Enclosing the natural occupation numbers of cinnoline

Cinnoline, C₈H₆N₂, has the SMILES c1ccc2nnccc2c1, whose order numbers its heavy atoms. It is held planar, with these (y, z) in Å: C1 (−0.40, −2.16), C2 (1.02, −2.07), C3 (1.64, −0.85), C4 (0.87, 0.34), N5 (1.54, 1.54), N6 (0.87, 2.66), C7 (−0.49, 2.64), C8 (−1.24, 1.49), C9 (−0.56, 0.26), C10 (−1.17, −1.02). Hydrogens lie on the outer bisectors, with C–H = 1.09 Å. Ĥ is the Coulomb Hamiltonian of 8 of its 10 valence π electrons (60 electrons in all are frozen) in 8 orbitals: π₂² π₃² π₄² π₅² of Hartree–Fock (RHF) in 6-31G, and the lowest 4 of the 5 virtual π combinations closest to the STO-3G space. Its rounded integrals define a finite-basis problem, not the continuum one. Energies are in mEh, with totals counted from E(RHF) = −415.121 Eh. The Fock levels are π₂ −497 (18% each on C1 and N6), π₃ −431 (28% on C8), π₄ −360, π₅ −325, π₆ 118 (24% on N5), π₇ 172 (22% on C7), π₈ 253 (23% on C10) and π₉ 334. Percentages are uncertified weights of orbitals on atoms and, below, of vectors in excitations i → a of the RHF determinant (only the largest are listed).

ψ is the lowest of 1764 ¹A′ states (in Cs), and n₁ ≥ … ≥ n₈ are the eigenvalues of its spin-summed one-electron density matrix. Given sharp floors L under its energy and β under the next level, bound them from the energies E and occupations of trial states φ: Ritz vectors in the Hartree–Fock determinant's Krylov spaces. Bounds are rounded outwards. Widths are taken from the printed bounds; other table entries, intermediate steps and diagnostics use unrounded values.

As an exception, sums of occupations come from their rounded bounds. The margin (±) from Weyl's inequality is rounded up.

The second ¹A′ level (35% π₄ → π₆), rounded down, is β = 160. A verified Cholesky factorization of Ĥ − β plus a rank-one term proves that only ψ lies below it (this step needs the whole matrix, and is not timed below). A converged Temple bound gives L ≈ −80.855. By Eckart, the angle between φ and ψ has sin²θ ≤ (E − L)/(β − L). Half of any orbital's occupation is a probability, sin²α, and no measurement separates two states by more than their angle, so α moves by at most θ. By min–max this holds for each n_k.

Krylov 4 lies 0.79954 above L, so θ ≤ arcsin √(0.79954/240.855) ≈ 0.05765. Its n₅ = 0.0825 has α = 0.2045, so ψ's lies between 2 sin²(0.2045 − θ) and 2 sin²(0.2045 + θ), in [0.042, 0.135]. Its n₄ = 1.9213 has α = 1.3710, so ψ's lies between 2 sin²(1.3710 − θ) and 2 sin²(1.3710 + θ), in [1.870, 1.960]. Weyl's inequality with the trace distance gives only n₅ = 0.0825 ± 0.116, which does not even prove it positive. The last column divides by the uncertified true n₅ = 0.0911.
φ | dimension | ms to find φ | E − L | θ ≤ | true θ (uncertified) | n₄ of φ | of ψ | n₅ of φ | of ψ | width/n₅
RHF | 1 | <0.1 | 80.9 | 0.618 | 0.34 | 2 | [1.328, 2] | 0 | [0, 0.672] | 7.4
Krylov 2 | 2 | 4 | 12.2 | 0.228 | 0.14 | 1.9558 | [1.729, 2] | 0.0447 | [0, 0.272] | 3.0
Krylov 4 | 4 | 8 | 0.800 | 0.0577 | 0.036 | 1.9213 | [1.870, 1.960] | 0.0825 | [0.042, 0.135] | 1.0
Krylov 6 | 6 | 10 | 0.0718 | 0.0173 | 0.012 | 1.9144 | [1.899, 1.928] | 0.0894 | [0.075, 0.105] | 0.33
Krylov 8 | 8 | 13 | 0.00705 | 0.00541 | 0.0035 | 1.9128 | [1.9082, 1.9172] | 0.0907 | [0.0862, 0.0953] | 0.10
Krylov 12 | 12 | 18 | 7.83×10⁻⁵ | 0.000571 | 0.00043 | 1.9123 | [1.91181, 1.91275] | 0.0912 | [0.09067, 0.09163] | 0.011

With Krylov 12's θ ≤ 0.000571:
occupation | φ's natural orbital | in φ | α | in ψ
n₁ | 96% π₂ | 1.96851 | 1.44498 | [1.96822, 1.96880]
n₂ | 93% π₃ | 1.95187 | 1.41504 | [1.95152, 1.95223]
n₃ | 96% π₄ | 1.93594 | 1.39085 | [1.93553, 1.93634]
n₄ | 93% π₅ | 1.91228 | 1.35981 | [1.91181, 1.91275]
n₅ | 95% π₆ | 0.09115 | 0.21514 | [0.09067, 0.09163]
n₆ | 97% π₇ | 0.06403 | 0.17989 | [0.06362, 0.06443]
n₇ | 94% π₈ | 0.04674 | 0.15347 | [0.04639, 0.04709]
n₈ | 96% π₉ | 0.02949 | 0.12173 | [0.02921, 0.02977]

The weak occupations, from n₅ on, add up to [0.2298, 0.2330], while 8 less the others gives [0.2298, 0.2330]. Between 0.02 and 1.98, a common rule for choosing active orbitals, lie n₁ to n₈, and provably no others. Lowering L by 0.1 would widen n₅ to [0.074, 0.109], by 1 to [0.045, 0.153] and by 10 to [0.0003, 0.3269].